Can H₉⁸⁺ as a centred square prism hold together at any size?

Nucleus 1 (charge 1) is at (0,0,0); nuclei 2–5 (charge 1) are at height z = 0.6a, 0.7a from the z axis, at azimuths 0°, 90°, 180° and 270°; nuclei 6–9 (charge 1) are at height z = −0.6a, 0.7a from the z axis, at azimuths 0°, 90°, 180° and 270°. They are held fixed. An electron in ℝ³, at distances r₁, …, r₉ from them, has H = −½Δ − 1/r₁ − … − 1/r₉ in atomic units. Does its ground energy E(a), plus the nuclear repulsion, ever fall below hydrogen's −0.5? If the charges are multiplied by t, below which t* does some size fall under the scaled atom's −0.5t²?

Bounds are rounded outwards (lower ones down, upper ones up), with coefficients of −1/a² rounded up and sizes after "up to" rounded down. The gap comes from the printed bounds.

The point group D₄h makes the sites within {2–9} equivalent. The repulsion is u/a with u = 8/0.922 + 8/0.990 + 4/1.2 + 4/1.4 + 8/1.56 + 4/1.84, which with exact distances is between 30.2 and 30.3. So H₉⁸⁺ can be bound only where B = a(−0.5 − E) exceeds u.

Large a. For any vector field F, ‖∇ψ + Fψ‖² ≥ 0 shows that E is above the least value of W = potential + ½div F − ½F². Take F radial, of size Z(1 − r²/(0.46a)²), within 0.46a of each nucleus Z, and zero elsewhere. There the other charges Z′, at distances xa, attract by at most Φ/a + Gr/a², with Φ = Σ Z′/x and G = Σ Z′/(x(x − 0.46)). So W ≥ −Z²/2 − Φ/a − Gr/a² + (Z²r²/2 − 2Zr)/(0.46a)². Minimizing over r leaves −Z²/2 − Φ/a − (2 + 0.2116G/Z)²/(0.4232a²). Outside, W is harmonic, and it jumps up on leaving a sphere, so it is no lower. With exact distances and Φ and G rounded up, E is above the least of these:
site 1: Φ = 8/0.922 ≈ 8.68 and G = 8/(0.922×0.462) ≈ 18.79, giving −0.5 − 8.68/a − 84.4/a²;
site 2: Φ = 1/0.922 + 2/0.990 + 1/1.2 + 1/1.4 + 2/1.56 + 1/1.84 ≈ 6.49 and G = 1/(0.922×0.462) + 2/(0.990×0.530) + 1/(1.2×0.74) + 1/(1.4×0.94) + 2/(1.56×1.10) + 1/(1.84×1.38) ≈ 9.62, giving −0.5 − 6.49/a − 38.5/a².

Small a. E rises with a (Lieb–Simon) from the united atom's −40.5, so B ≤ u up to a = 30.2/40 ≥ 0.75. Birman–Schwinger floors carry that on. They keep 2 shells of Sturmians a site, and overstate the attraction by giving all later shells the next one's strength, 1/3:
E(0.75) ≥ −10.7 covers a ≤ 30.2/10.2, so up to 2.9.
E(2.9) ≥ −6.73 covers a ≤ 30.2/6.23, so up to 4.8.
From 4.8 on, the large-a formula gives B ≤ 26.3 ≤ 30.2. So no size of this H₉⁸⁺ is bound. With 1 shell the steps only get to 2.4. It takes 2 steps with 2 shells (20 ms) and 2 steps with 3 shells (30 ms).

Charges times t, at size a/t, have t² times the energy and t³ times the repulsion, so t* = sup B/u. (Below it the cluster beats one atom and bare nuclei, though it may still break up in other ways.) The floors below use 16 shells, or where starred Neumann bracketing with a sphere around each nucleus. Between rows E rises, and a²E lies above its chord, being a minimum of functions linear in a. That gives a ceiling on B throughout the stretch from the row before. The last column, from Gaussians, is uncertified.
a | E ≥ | B ≤ | B ≤, throughout | B ≈
0.5 | −13.84 | 6.67 | 6.92 | 6.67
1 | −8.330 | 7.83 | 7.83 | 7.83
1.5 | −6.027 | 8.30 | 8.30 | 8.29
2 | −4.755 | 8.51 | 8.51 | 8.51
2.5 | −3.948 | 8.62 | 8.62 | 8.62
3 | −3.391 | 8.68 | 8.68 | 8.67
4 | −2.676 | 8.71 | 8.73 | 8.69
5 | −2.243 | 8.72 | 8.74 | 8.69
6 | −1.955 | 8.73 | 8.75 | 8.68
8 | −1.601 | 8.81 | 8.85 | 8.68
10 | −1.397 | 8.97 | 8.98 | 8.68
12 | −1.271 | 9.26 | 9.26 | 8.68
15 | −1.162 | 9.93 | 9.93 | 8.68
20 | −1.085* | 11.70 | 11.70 | 8.68
25 | −0.9500* | 11.25 | 11.71 | 8.68
30 | −0.8601* | 10.81 | 11.25 | 8.68
Beyond 30, the large-a formula gives B ≤ 11.5. As a → ∞, hydrogen's 1s orbital takes B to its Φ, at least 8.67. The ceiling 11.71 comes from 20 ≤ a ≤ 25. So 8.67/30.3 ≤ t* ≤ 11.71/30.2, or t* is in [0.286, 0.388], a gap of 36% of the lower end.